Rydberg blockade on a 42-site patch of the maple-leaf lattice, at detuning Δ = 1

42 atoms sit on a triangular grid of spacing 1 (dots are empty):
 .   .   1   2   .   .   3   .   .
   .   .   4   5   .   6   7   .
 .   .   .   8   9  10  11   .   .
  12  13  14  15  16  17   .   .
18  19  20  21   .  22  23  24  25
   .   .  26  27  28  29  30  31
 .   .  32  33  34  35   .   .   .
   .  36  37   .  38  39   .   .
 .   .  40   .   .  41  42   .   .
A radius of 1.9 blockades 144 pairs. No such pair may be doubly excited. In units of half the Rabi frequency, H = −Σ σˣᵢ − Δk on the allowed configurations, where k counts excited atoms and Δ = 1. Bound the lowest energy E₀.

Bounds, including those on Hψ/ψ, ⟨k⟩ and the cliques' levels, are rounded outwards (lower ones down, upper ones up). Widths come from the printed bounds.

Keeping the blockade only inside the cliques {1,2,4,5}, {3,6,7,11}, {8,14,15,21}, {9,10,16,17}, {12,13,18,19}, {20}, {22,28,29,35}, {23,24,30,31}, {25}, {26,27,33,34}, {32,36,37,40}, {38,39,41,42} enlarges the space, which can only lower the energy. Each clique is then a superatom whose drive grows as √size, with lowest level −(1 + √(1 + 4×4))/2 > −2.562 and −(1 + √(1 + 4×1))/2 > −1.619, so E₀ ≥ −10×2.562 − 2×1.619 = −28.858. Keeping it inside the larger parts {1…21} and {22…42}, with 1242 and 1242 states, certified diagonalization gives E₀ ≥ −11.404 − 11.404 = −22.808.

Off-diagonal elements are ≤ 0, so E₀ ≥ min Hψ/ψ for any ψ > 0 (Barta). The N(k) configurations with k excitations leave at most F(k) atoms free to be excited. Take ψ = 0.7ᵏ. Then Hψ/ψ (last column) is lowest for an excited set that leaves the most free:
k | N | such a set | F | −k/0.7 − k − 0.7F ≥
0 | 1 | {} | 42 | −29.4
1 | 42 | {1} | 38 | −29.03
2 | 717 | {1,3} | 34 | −28.66
3 | 6528 | {1,3,18} | 30 | −28.29
4 | 34,881 | {1,3,18,25} | 26 | −27.92
5 | 113,016 | {1,3,18,25,40} | 22 | −27.55
6 | 220,604 | {1,3,18,25,40,42} | 18 | −27.18
7 | 248,178 | {1,3,8,10,18,20,40} | 14 | −26.8
8 | 146,385 | {1,3,8,10,18,20,23,25} | 10 | −26.43
9 | 38,036 | {1,3,8,10,18,20,23,25,40} | 7 | −26.76
10 | 3156 | {1,3,8,10,18,20,23,25,33,40} | 4 | −27.09
11 | 48 | {1,3,8,10,18,20,23,25,33,35,40} | 1 | −27.42
12 | 1 | {1,3,8,10,18,20,23,25,33,35,40,42} | 0 | −29.15
So this ψ gives E₀ ≥ −29.40. From above, ψ = 0.6ᵏ weights the rows by N×0.36ᵏ, mostly k = 2 (3.9%), k = 3 (12.7%), k = 4 (24.4%), k = 5 (28.4%), k = 6 (20.0%), k = 7 (8.1%) and k = 8 (1.7%). The unrounded weights give ⟨k⟩ ≥ 4.7793, so E₀ ≤ −(1 + 2/0.6)⟨k⟩ ≤ −20.71.

Now let ψ be any function of k. Barta gives E₀ ≥ −27 if every ratio r(k) = ψ(k+1)/ψ(k) has F(k)r(k) ≤ 27 − k − k/r(k−1). Rounding each down:
  r(0) = 27/42 → 0.6428
  r(1) = (27 − 1 − 1/0.6428)/38 → 0.6432
  r(2) = (27 − 2 − 2/0.6432)/34 → 0.6438
  r(3) = (27 − 3 − 3/0.6438)/30 → 0.6446
  r(4) = (27 − 4 − 4/0.6446)/26 → 0.6459
  r(5) = (27 − 5 − 5/0.6459)/22 → 0.6481
  r(6) = (27 − 6 − 6/0.6481)/18 → 0.6523
  r(7) = (27 − 7 − 7/0.6523)/14 → 0.662
  r(8) = (27 − 8 − 8/0.662)/10 → 0.6915
  r(9) = (27 − 9 − 9/0.6915)/7 → 0.7121
  r(10) = (27 − 10 − 10/0.7121)/4 → 0.7392
  r(11) = (27 − 11 − 11/0.7392)/1 → 1.119
and finally 27 − 12 − 12/1.119 ≈ 4.3 ≥ 0. This is a tridiagonal eigenproblem with squared off-diagonals (k+1)F(k) = 42, 76, 102, 120, 130, 132, 126, 112, 90, 70, 44, 12. Rayleigh's upper bound replaces F(k) by its mean (k+1)N(k+1)/N(k), giving 42, 68.3, 81.9, 85.5, 81.0, 70.3, 55.1, 37.7, 21.0, 8.30, 1.84, 3.00.

Barta's and Rayleigh's bounds, each optimized separately, with parameters counted after symmetry and widths relative to the 8.75 that driving provably gains below −12:
  ψ(k), from the two tridiagonal eigenvalues (12 parameters): [−27.00, −20.75], 71%
The larger parts do better from below, and narrow that to [−22.808, −20.75], 24%.

Elsewhere ψ(k) gives [−8.70, −7.81] at Δ = −4, [−21.02, −16.49] at Δ = 0, [−34.43, −26.40] at Δ = 2 and [−240.62, −240.14] at Δ = 20. For large Δ the ends approach −12Δ − 12/Δ and −12Δ − 3.00/Δ.